Handy–Bessis bounds for the potential −2/r − r + r² (three dimensions, ℓ = 1)

A particle in three dimensions has H = ½p² + V(r), with V = −2/r − r + r² and ħ = m = 1. Its angular momentum is ℓ = 1. Bound the lowest level of this sector, E₀.

Bounds, including derived ones, are rounded outwards (lower ones down, upper ones up). Widths come from the printed numbers.

The reduced radial function u obeys −0.5u″ + Uu = Eu, with U = r⁻² − 2r⁻¹ − r + r², and vanishes at the origin like r². The lowest state has no node, so μₜ = ∫rᵗ Gu dr, with G = r², are the moments of a positive measure. For a test function Gh, (H − E)Gh = GR with
  R = −0.5h″ − 2r⁻¹h′ + (r² − r − 2r⁻¹ − E)h.
At E = E₀, ∫GRu dr = 0. Taking h = rᵗ gives
  μₜ₊₂ − μₜ₊₁ − Eμₜ − 2μₜ₋₁ − 0.5t(t + 3)μₜ₋₂ = 0
With μ₀ = 1, in terms of E, μ₁ and μ₋₁,
  μ₂ = E + μ₁ + 2μ₋₁
  μ₃ = 2 + E + μ₁ + Eμ₁ + 4μ₋₁
  μ₄ = 7 + E + E² + 3μ₁ + 2Eμ₁ + 4μ₋₁ + 2Eμ₋₁
  μ₅ = 7 + 5E + 2E² + 14μ₁ + 3Eμ₁ + E²μ₁ + 8μ₋₁ + 6Eμ₋₁

Their Hankel matrix must be positive, also when weighted by r⁻¹. For instance,
  μ₂ − μ₁² = E + μ₁ + 2μ₋₁ − μ₁² ≥ 0
  μ₁μ₃ − μ₂² = −E² + 2μ₁ − Eμ₁ − 4Eμ₋₁ + Eμ₁² − 4μ₋₁² ≥ 0
Where that fails, some h has R > 0, which the integral above forbids at E₀. At E = 0.3,
  h = r⁴ − 13r³ + 63r² − 135r + 109
  h′ = 4r³ − 39r² + 126r − 135
  h″ = 12r² − 78r + 126
  R = r⁶ − 14r⁵ + 75.7r⁴ − 196.1r³ + 237.1r² − 77.5r − 77.7 + 52r⁻¹
R is positive for r > 0, with minimum 0.054 at r ≈ 2.10. As h > 0 too, the local energy E + R/h exceeds E, and E₀ > 0.3 (Barta).
At E = 1.2,
  h = r⁴ + 20r³ − 220r² + 686r − 690
  h′ = 4r³ + 60r² − 440r + 686
  h″ = 12r² + 120r − 440
  R = r⁶ + 19r⁵ − 241.2r⁴ + 880r³ − 1166r² + 126.8r + 556 + 8r⁻¹
R is positive for r > 0, with minimum 1.9 at r ≈ 1.93. Here h changes sign at r ≈ 2.44. Kept only where h < 0, so that hR < 0, the test function is a trial state of energy below E, so E₀ < 1.2.
The table has the best bounds found as more moments are used, each with an exactly checked h. Diagonalization guides the search for E. The interval's width is relative to the first excitation energy in this sector, E₁ − E₀ ≈ 2.64.

moments up to | matrix size | E₀ | width | seconds
r² | 2 | none | — | 0.01
r⁴ | 3 | ≥ −1.9 | — | 0.02
r⁶ | 4 | [0.33, 1.0] | 0.25 | 0.02
r⁸ | 5 | [0.37, 0.465] | 0.036 | 0.03
r¹⁰ | 6 | [0.437, 0.464] | 0.010 | 0.04
r¹² | 7 | [0.4432, 0.4471] | 0.0015 | 0.06
r¹⁴ | 8 | [0.44462, 0.44515] | 2.0×10⁻⁴ | 0.08
r¹⁶ | 9 | [0.444997, 0.44513] | 5.0×10⁻⁵ | 0.09
r²⁰ | 11 | [0.4450173, 0.4450196] | 8.7×10⁻⁷ | 0.1
r²⁴ | 13 | [0.44501860, 0.44501870] | 3.8×10⁻⁸ | 0.2

With moments up to r⁸: without the matrix weighted by r⁻¹, only E₀ ≥ 0.35 is found. Any positive factor may multiply both the measure and the test function, which changes the recursion. With moments up to r⁸, and factors scaled to the diagonalized state's size:

factor | E₀ | width
exp(−r) | [0.437, 0.489] | 0.020
exp(−2r) | [0.418, 0.4493] | 0.012
exp(−5r) | [0.419, 0.52] | 0.038
exp(−0.3r²) | [0.437, 0.456] | 0.0072
exp(−0.8r²) | ≤ 0.4468 | —
exp(−2r²) | ≤ 0.69 | —

With the factor exp(−0.3r²),
  R = −0.5h″ + (0.6r − 2r⁻¹)h′ + (0.82r² − r + 1.5 − 2r⁻¹ − E)h
  0.82μₜ₊₂ − μₜ₊₁ + [0.3(2t + 5) − E]μₜ − 2μₜ₋₁ − 0.5t(t + 3)μₜ₋₂ = 0
At E = 0.435,
  h = r⁶ − 11r⁵ + 49r⁴ − 122r³ + 236r² − 422.4r + 420.1
  h′ = 6r⁵ − 55r⁴ + 196r³ − 366r² + 472r − 422.4
  h″ = 30r⁴ − 220r³ + 588r² − 732r + 472
  R = 0.82r⁸ − 10.02r⁷ + 55.845r⁶ − 195.755r⁵ + 480.305r⁴ − 809.898r³ + 859.422r² − 497.396r + 112.2065 + 4.6r⁻¹
R is positive for r > 0, with minimum 0.10 at r ≈ 0.954. Also h > 0, so E₀ > 0.435.
At E = 0.464,
  h = r⁴ + 60r³ − 700r² + 2567r − 3138
  h′ = 4r³ + 180r² − 1400r + 2567
  h″ = 12r² + 360r − 1400
  R = 0.82r⁶ + 48.2r⁵ − 630.564r⁴ + 2973.1r³ − 6839.36r² + 8197.612r − 4884.968 + 1142r⁻¹
R is positive for r > 0, with minimum 0.72 at r ≈ 1.61. Here h changes sign at r ≈ 3.63, so E₀ < 0.464.

moments up to | E₀ with this factor | width | seconds
r² | none | — | 0.01
r⁴ | [−0.9, 1.4] | 0.87 | 0.04
r⁶ | [0.36, 0.459] | 0.038 | 0.04
r⁸ | [0.437, 0.456] | 0.0072 | 0.05
r¹⁰ | [0.44465, 0.44552] | 3.3×10⁻⁴ | 0.06
r¹² | [0.44495, 0.44510] | 5.7×10⁻⁵ | 0.07
r¹⁴ | [0.4450152, 0.445028] | 4.8×10⁻⁶ | 0.08
r¹⁶ | [0.44501823, 0.4450193] | 4.1×10⁻⁷ | 0.1
r²⁰ | [0.44501866, 0.44501868] | 7.6×10⁻⁹ | 0.1

E₀ is concave in the coefficient of r² in V, with slope ⟨r²⟩. The same method gives E₀ ≥ 0.3470686 at 0.94 and E₀ ≥ 0.539644 at 1.06. The chords to E₀ ≤ 0.44501868 at 1 put ⟨r²⟩ in [1.577, 1.633], and diagonalization gives 1.604.

Perturbation theory about the Coulomb potential −4/r, whose lowest state is r² exp(−2r), multiplies that state by 1 + h₁ + h₂ + …, with
  h₁ = (24r − 3r² − 4r³)/24
  h₂ = (2925r² − 540r³ − 645r⁴ + 192r⁵ + 80r⁶)/5760
Its partial sums, of the terms as rounded, compare with the best bounds on E₀ as follows.

order | energy term | sum | (sum − nearer bound)/(E₁ − E₀)
0 and 1 | 0.625 | 0.625 | 0.068
2 | −69/128 ≈ −0.539 | 0.086 | −0.14
3 | 4655/2048 ≈ 2.273 | 2.359 | 0.72
4 | ≈ −17.242 | −14.883 | −5.8
5 | ≈ 178.859 | 163.976 | 62

Let E* be the lowest level for ℓ = 2. With test functions r³ exp(−0.3r²) h,
  R = −0.5h″ + (0.6r − 3r⁻¹)h′ + (0.82r² − r + 2.1 − 2r⁻¹ − E)h
  0.82μₜ₊₂ − μₜ₊₁ + [0.3(2t + 7) − E]μₜ − 2μₜ₋₁ − 0.5t(t + 5)μₜ₋₂ = 0
  μ₂ = (−105 + 50E + 50μ₁ + 100μ₋₁)/41
  μ₃ = (−1150 + 2500E − 3035μ₁ + 2050Eμ₁ + 11150μ₋₁)/1681
  μ₄ = (1241175 − 428500E + 102500E² − 321900μ₁ + 205000Eμ₁ − 119000μ₋₁ + 205000Eμ₋₁)/68921
At E = 1.9,
  h = r² − 5.5r + 8.18
  h′ = 2r − 5.5
  h″ = 2
  R = 0.82r⁴ − 5.51r³ + 13.6076r² − 14.58r + 5.636 + 0.14r⁻¹
R is positive for r > 0, with minimum 0.013 at r ≈ 2.08. Also h > 0, so E* > 1.9.
At E = 2.01,
  h = r⁴ − 6.4r³ + 3r² + 53.8r − 97.9
  h′ = 4r³ − 19.2r² + 6r + 53.8
  h″ = 12r² − 38.4r + 6
  R = 0.82r⁶ − 6.248r⁵ + 11.35r⁴ + 27.02r³ − 135.408r² + 205.822r − 137.411 + 34.4r⁻¹
R is positive for r > 0, with minimum 0.012 at r ≈ 1.76. Here h changes sign at r ≈ 3.18, so E* < 2.01.
Moments up to r²⁰ put E* in [1.99507992, 1.99507993], and E* − E₀ in [1.55006124, 1.55006127].